Certifying the spin gap of a C₁₀H₁₀ dianion with one hexagon in the Pariser–Parr–Pople model

The neutral parent is C₁₀H₁₀, with the SMILES [CH2]c1cc([CH2])cc(C=C)c1. Its 10 carbons, numbered in that order, have one π orbital each, and the 10 bonds are 1–2–3–4–5, 6–7–8–9, 2–10, 4–6 and 7–10. The Hamiltonian is H = −t Σ hᵢⱼ + U Σ nᵢ↑nᵢ↓ + Σ Vᵢⱼ(nᵢ − 1)(nⱼ − 1), where hᵢⱼ = Σσ (c†ᵢσ cⱼσ + h.c.) hops along a bond. Here t = 2.4 eV and U = 11.13 eV. The geometry is idealized as flat, with bonds of 1.4 Å, regular rings, radial bonds from the rings and 120° angles in the chains; 10–7–8–9 is trans. The last sum has each pair of atoms once. At r Å apart, Vᵢⱼ is the Mataga–Nishimoto form U/(1 + Ur/14.4) rounded to 0.01 eV, which at the shortest distances gives 5.35 eV at 1.40 Å, 3.87 eV at 2.425 Å and 3.52 eV at 2.80 Å.

For 12 π electrons in this finite lattice model, E(S) is the lowest energy with total spin S. Which spin lies lowest, and by how much?

Bounds are rounded outwards (lower ones down, upper ones up). Gaps and ratios come from the rounded numbers.

The Hückel levels are ±5.413, ±3.740, ±3.394, ±1.673 and 0 (twice) eV, so 12 free electrons close a shell below a gap of 1.673 eV. The table has the first four of the five possible spins.

S | multiplets | free electrons | E(S) ≤ (Lanczos vector)
0 | 13,860 | −28.44 | 4.296
1 | 20,790 | −26.77 | 4.840
2 | 8,250 | −23.37 | 6.964
3 | 1,155 | −17.96 | 10.614

The trial states suggest Δ = E(1) − E(0) ≈ 0.544 eV, but a positive lower bound on Δ needs a lower bound on E(1) above 4.296 eV. We minimize ⟨H⟩ over moments for which ⟨A†B⟩ is a positive semidefinite matrix, and verify the dual solution in interval arithmetic. The sector enters as ⟨A†Z⟩ = 0 for Z = Σnᵢ − 12 and the total Sᶻ − S and S⁺, which annihilate a multiplet's top state. Rung 0 draws A and B from 1, cᵢσ, nᵢ, nᵢ↑nᵢ↓, cᵢ↑cᵢ↓ and the spins Sᵢ, and each later rung adds a family, all together with adjoints, spin-rotated images and i ↔ j.

rung | added | moments | seconds | E(0) ≥ | E(1) ≥ | Δ ≥ | Δ ≤
0 | – | 335 and 615 | 0.9 | −3.988 | −2.823 | −7.119 | 8.828
1 | nᵢ↓cᵢ↑ on the 10 atoms | 470 and 885 | 1.6 | 0.795 | 1.584 | −2.712 | 4.045
2 | c†ᵢσ cⱼσ′ and cᵢσ cⱼσ′ on the 10 bonds | 1021 and 2365 | 16 | 2.530 | 3.334 | −0.962 | 2.310
3 | Sᶻᵢcⱼ↑ + S⁻ᵢcⱼ↓ on the 10 bonds | 1469 and 3261 | 29 | 3.144 | 3.756 | −0.540 | 1.696

No rung proves Δ > 0: the last leaves 1.084 eV between the bounds on E(1), which is 2.0 times the expected gap. The differences of each rung's two lower bounds, 0.789, 0.804 and 0.612 eV from rung 1 on, are only estimates. At rung 1, a rotation-invariant mixture with only ⟨S²⟩ ≥ 2 has 470 moments and gives E(1) ≥ 0.795 eV, a loss of 0.789 eV. Keeping Sᶻ = 1 but dropping the condition on S⁺ gives 1.584 eV, with no loss at these digits.

Some uncertified moments at rung 3, beside the trial states', are:

moment | S = 0, optimum | S = 0, trial | S = 1, optimum | S = 1, trial
⟨Sᶻ₁⟩ | 0.000 | 0.000 | 0.139 | 0.086
⟨Sᶻ₂⟩ | 0.000 | 0.000 | 0.003 | −0.028
⟨Sᶻ₃⟩ | 0.000 | 0.000 | 0.102 | 0.011
⟨Sᶻ₄⟩ | 0.000 | 0.000 | 0.002 | −0.038
⟨Sᶻ₅⟩ | 0.000 | 0.000 | 0.153 | 0.182
⟨Sᶻ₆⟩ | 0.000 | 0.000 | 0.154 | 0.235
⟨Sᶻ₇⟩ | 0.000 | 0.000 | 0.019 | −0.013
⟨Sᶻ₈⟩ | 0.000 | 0.000 | 0.074 | 0.082
⟨h₁₂⟩ | 1.232 | 1.278 | 1.149 | 1.232
⟨h₂₃⟩ | 0.997 | 1.005 | 0.990 | 1.036
⟨h₂,₁₀⟩ | 0.949 | 0.901 | 0.969 | 0.880
⟨h₃₄⟩ | 0.999 | 1.003 | 0.994 | 1.043
⟨h₄₅⟩ | 1.230 | 1.278 | 1.141 | 1.173
⟨h₄₆⟩ | 0.945 | 0.900 | 0.967 | 0.915
⟨h₆₇⟩ | 1.083 | 1.120 | 0.995 | 0.970
⟨h₇₈⟩ | 0.910 | 0.804 | 1.039 | 1.062
electrons per orbital at −1.673 | 1.881 | 1.850 | 1.928 | 1.941
electrons per orbital at 0.000 | 1.734 | 1.898 | 1.449 | 1.456
electrons per orbital at 1.673 | 0.473 | 0.230 | 0.926 | 0.995
electrons per orbital at 3.394 | 0.106 | 0.094 | 0.177 | 0.121

For the plain Hubbard model on the same graph, in units of t, the first rungs give these lower bounds on Δ.

model | E(0) ≤ | E(1) ≤ | difference | rung 1 | rung 2
Hubbard, U = 1t | −8.300 | −7.806 | 0.494 | 0.338 | 0.364
Hubbard, U = 2t | −5.094 | −4.741 | 0.353 | −0.109 | −0.008
Hubbard, U = 4t | 0.498 | 0.706 | 0.208 | −0.828 | −0.520